8 + 10 unequal charges on the sphere S² with the Riesz repulsion 1/r²

18 classical particles lie on the unit sphere in ℝ³: 8 of kind A with charge q = 1 and 10 of kind B with charge q = 3. A pair at chord distance r has the energy qq′ times 1/r². Enclose the lowest total energy E₀.

Bounds are rounded outwards (lower ones down, upper ones up). Unless stated otherwise, gaps come from the printed bounds, and shares of the gap are rounded so that they add up.

With t = x·y = 1 − r²/2, two unit charges have f(t) = 1/(2 − 2t). The zonal polynomials of S² are P₁ = t, P₂ = (3t² − 1)/2, P₃ = (5t³ − 3t)/2, P₄ = (35t⁴ − 30t² + 3)/8, … By the addition theorem, Σ_ij z_i z_j P_k(t_ij) ≥ 0 for any weights z.

First take z = q. Then any h = Σ c_k P_k ≤ f with c₁, c₂, … ≥ 0 gives E₀ ≥ [1444c₀ − 98h(1)]/2, as Σq = 38 and Σq² = 98. That is the Delsarte–Yudin problem for M = 722/49 ≈ 14.735 equal particles. If their low multipoles vanished, a particle's partners would have Σ t^j = M⟨t^j⟩ − 1, with the uniform average ⟨t^j⟩, that is −1, 3.9116, −1, 1.9469, −1, 1.105, … The best h of degree m touches f at the nodes t of their Gauss or Radau rule, with weights w, and proves 49 Σ w f. The table uses the unrounded t and w.
m | t (w) | f(t) | lower bound
1 | −0.073 (13.73) | 0.4661 | 313
2 | −1 (3.37), 0.229 (10.36) | 0.2500, 0.6482 | 370.4
3 | −0.622 (6.6), 0.436 (7.13) | 0.3082, 0.8864 | 409.4
4 | −1 (1.39), −0.389 (6.59), 0.514 (5.75) | 0.2500, 0.3600, 1.029 | 423.3
5 | −0.840 (2.97), −0.228 (5.65), 0.545 (5.11) | 0.2717, 0.4070, 1.100 | 427.6

A single h touches f at the same t for all pairs, whatever their charges. Instead give pairs of the kinds a and b their own h_ab = c_ab + Σ G_k[a, b] P_k ≤ f. If the matrices G_k are positive semidefinite, each multipole term T_k = ½ Σ_ij q_i q_j G_k[a_i, a_j] P_k(t_ij) is nonnegative, and E is a constant plus Σ_pairs qq′(f − h_ab) + Σ T_k. A certificate of degree 4, checked in interval arithmetic, is
h_AA = 0.8329 + 1.255 P₁ + 1.061 P₂ + 0.753 P₃ + 0.364 P₄
h_AB = 0.8119 + 1.086 P₁ + 0.826 P₂ + 0.484 P₃ + 0.182 P₄
h_BB = 0.7719 + 0.941 P₁ + 0.644 P₂ + 0.316 P₃ + 0.091 P₄
The G_k pass an exact positivity test, with determinants 0.0016, 0.0010, 0.0037, 0. The constant is qq′c_ab for each pair, less ½q² Σ_k G_k[a, a] for each particle:
E₀ ≥ 28 × 0.8329 + 240 × 0.8119 + 405 × 0.7719 − 4 × 3.433 − 45 × 1.992 = 427.4247.

Semidefinite programs give the best certificates. The middle columns are the dual optimum's nearest shell with at least 0.05 partners, as t (partners), and are uncertified.
degree | A around A | A around B | B around B | lower bound | seconds
1 | 0.014 (7) | −0.041 (8) | −0.098 (9) | 313 | 0.07
2 | 0.349 (5.98) | 0.274 (5.8) | 0.191 (6.91) | 371.4 | 0.1
4 | 0.691 (3.54) | 0.583 (2.91) | 0.45 (4.13) | 427.7 | 0.1
5 | 0.76 (2.28) | 0.633 (2.58) | 0.468 (3.79) | 434.83 | 0.2
7 | 0.782 (0.68) | 0.651 (3.09) | 0.463 (3.37) | 436.27 | 0.2
12 | 0.767 (0.4) | 0.651 (3.23) | 0.49 (2.82) | 436.96 | 0.4
20 | 0.768 (0.39) | 0.651 (3.22) | 0.49 (2.83) | 436.96 | 0.8

The best of 800 numerical descents (point group C2) has its nearest pairs in these ranges (up to four in a row).
pairs | t (partners) | energy of all such pairs
A around A | 0.8 to 0.72 (1.75), 0.23 to 0.15 (1.75), −0.13 (0.5), −0.21 (0.5) | 23.85
A around B | 0.69 to 0.58 (2.4), 0.23 to 0.18 (0.6), 0.07 to −0.005 (1.2), −0.09 to −0.23 (0.8) | 173.92
B around B | 0.54 to 0.41 (3.4), 0.09 (0.2), −0.09 to −0.13 (1.2), −0.19 (0.4) | 240.31
So 436.96 ≤ E₀ ≤ 438.08. Relative to the upper bound, the gap is 2.4% with a single h of degree 5, and with matrices 29% at degree 1, 15% at 2, 2.4% at 4, 0.74% at 5, 0.41% at 7, 0.26% at 12 and 0.26% at 20.

From unrounded values, the last gap comes from f − h on AB pairs (18%), f − h on BB pairs (16%), T₂ (13%), T₁ (9%) and other terms, each no larger (44% in all). In the degree-20 certificate, the top eigenvectors of G₁, G₂, …, times the charges, weight a B 2.43, 2.12, 1.75, 1.34, 0.85, 0.28, −0.43, −1.4 times as much as an A, against the charge ratio 3.